Energy bounds for the spin-½ transverse-field Ising chain with bonds from the substitution A → ABB, B → AA

An infinite chain has spins Sₙ of length ½ (ħ = 1). A bond of type A adds −SˣₙSˣₙ₊₁ to H, and one of type B adds −0.5 SˣₙSˣₙ₊₁. Each site adds −0.5 Sᶻₙ. The letters are those of the infinite word that A → ABB, B → AA generates. Bound the ground-state energy per site, e.

Bounds are rounded outwards (lower ones down, upper ones up). Gaps come from the printed bounds.

The word begins ABBAAAAABBABBABBABBABBAA. The letter counts transform by [[1, 2], [2, 0]], with leading eigenvalue (1 + √17)/2, so A and B have frequencies (−3 + √17)/2 and (5 − √17)/2. Counting longer words in the substituted ones gives theirs likewise. Share each term equally among the windows of three spins that hold it. H is the sum of the windows' operators, so e is at least the mean of their lowest levels.

bonds | frequency | operator | lowest level
AA | (−11 + 3√17)/4 | −0.5 Sˣ₁Sˣ₂ − 0.5 Sˣ₂Sˣ₃ − (1/6) Sᶻ₁ − (1/6) Sᶻ₂ − (1/6) Sᶻ₃ | −0.3395
AB | (5 − √17)/4 | −0.5 Sˣ₁Sˣ₂ − 0.25 Sˣ₂Sˣ₃ − (1/6) Sᶻ₁ − (1/6) Sᶻ₂ − (1/6) Sᶻ₃ | −0.3051
BA | (5 − √17)/4 | −0.25 Sˣ₁Sˣ₂ − 0.5 Sˣ₂Sˣ₃ − (1/6) Sᶻ₁ − (1/6) Sᶻ₂ − (1/6) Sᶻ₃ | −0.3051
BB | (5 − √17)/4 | −0.25 Sˣ₁Sˣ₂ − 0.25 Sˣ₂Sˣ₃ − (1/6) Sᶻ₁ − (1/6) Sᶻ₂ − (1/6) Sᶻ₃ | −0.2733

So e ≥ −0.3100.

On four spins equal shares give −0.3054. Shares may depend on the word, if they still add up along the chain. These optimized and rounded ones do better:

bonds | frequency | operator | lowest level
AAA | (−33 + 9√17)/16 | −0.25 Sˣ₁Sˣ₂ − 0.5 Sˣ₂Sˣ₃ − 0.25 Sˣ₃Sˣ₄ − 0.05 Sᶻ₁ − 0.2 Sᶻ₂ − 0.2 Sᶻ₃ − 0.05 Sᶻ₄ | −0.3271
AAB | (−11 + 3√17)/16 | −0.25 Sˣ₁Sˣ₂ − 0.55 Sˣ₂Sˣ₃ − 0.15 Sˣ₃Sˣ₄ − 0.05 Sᶻ₁ − 0.2 Sᶻ₂ − 0.25 Sᶻ₃ − 0.05 Sᶻ₄ | −0.3398
ABB | (5 − √17)/4 | −0.2 Sˣ₁Sˣ₂ − 0.25 Sˣ₂Sˣ₃ − 0.1 Sˣ₃Sˣ₄ − 0.05 Sᶻ₁ − 0.2 Sᶻ₂ − 0.2 Sᶻ₃ | −0.2491
BAA | (−11 + 3√17)/16 | −0.15 Sˣ₁Sˣ₂ − 0.55 Sˣ₂Sˣ₃ − 0.25 Sˣ₃Sˣ₄ − 0.05 Sᶻ₁ − 0.25 Sᶻ₂ − 0.2 Sᶻ₃ − 0.05 Sᶻ₄ | −0.3398
BAB | (31 − 7√17)/16 | −0.15 Sˣ₁Sˣ₂ − 0.6 Sˣ₂Sˣ₃ − 0.15 Sˣ₃Sˣ₄ − 0.05 Sᶻ₁ − 0.25 Sᶻ₂ − 0.25 Sᶻ₃ − 0.05 Sᶻ₄ | −0.3543
BBA | (5 − √17)/4 | −0.1 Sˣ₁Sˣ₂ − 0.25 Sˣ₂Sˣ₃ − 0.2 Sˣ₃Sˣ₄ − 0.2 Sᶻ₂ − 0.2 Sᶻ₃ − 0.05 Sᶻ₄ | −0.2491

So e ≥ −0.2988.

From above, cut the chain into blocks in symmetrized ground states, so that cut bonds average to zero. For example, open blocks have ground energies −0.559 for A, −0.515 for B, −1.190 for AAA, −1.141 for AAB, −1.092 for ABB and −1.093 for BAB. Optimized cuts give e ≤ −0.273 for blocks of up to 2 spins, −0.282 for 4, −0.2890 for 6, −0.2906 for 8, −0.2912 for 10, −0.2912 for 12 and −0.2920 for 14. With up to six, the main blocks are AAAAA (51% of the spins), BABBA (40%) and a lone spin (8%). After 7 substitutions A and B become blocks of 803 and 622 spins that tile the chain with the frequencies of A and B. On them, matrix-product states of bond dimension 16 have energies of at most −235.11 and −183.14, so the mean energy over the mean length gives e ≤ −0.2934.

In the optimized lower bounds below, each window may pass to the next any operator on their common spins, which can beat the shares printed above. A gap is the distance to −0.2934, as a fraction of |e| ≈ 0.2934.

spins | words | equal shares | gap | optimized | gap | time
3 | 4 | −0.3100 | 5.7% | −0.304 | 3.6% | 0.1 s
4 | 6 | −0.3054 | 4.1% | −0.2980 | 1.6% | 0.2 s
5 | 8 | −0.3028 | 3.2% | −0.2959 | 0.85% | 0.5 s
6 | 10 | −0.3012 | 2.7% | −0.2949 | 0.51% | 2 s

Hence −0.2949 ≤ e ≤ −0.2934. The lower bound comes from the optimized windows of six spins in this table, by a separate certificate that is not printed.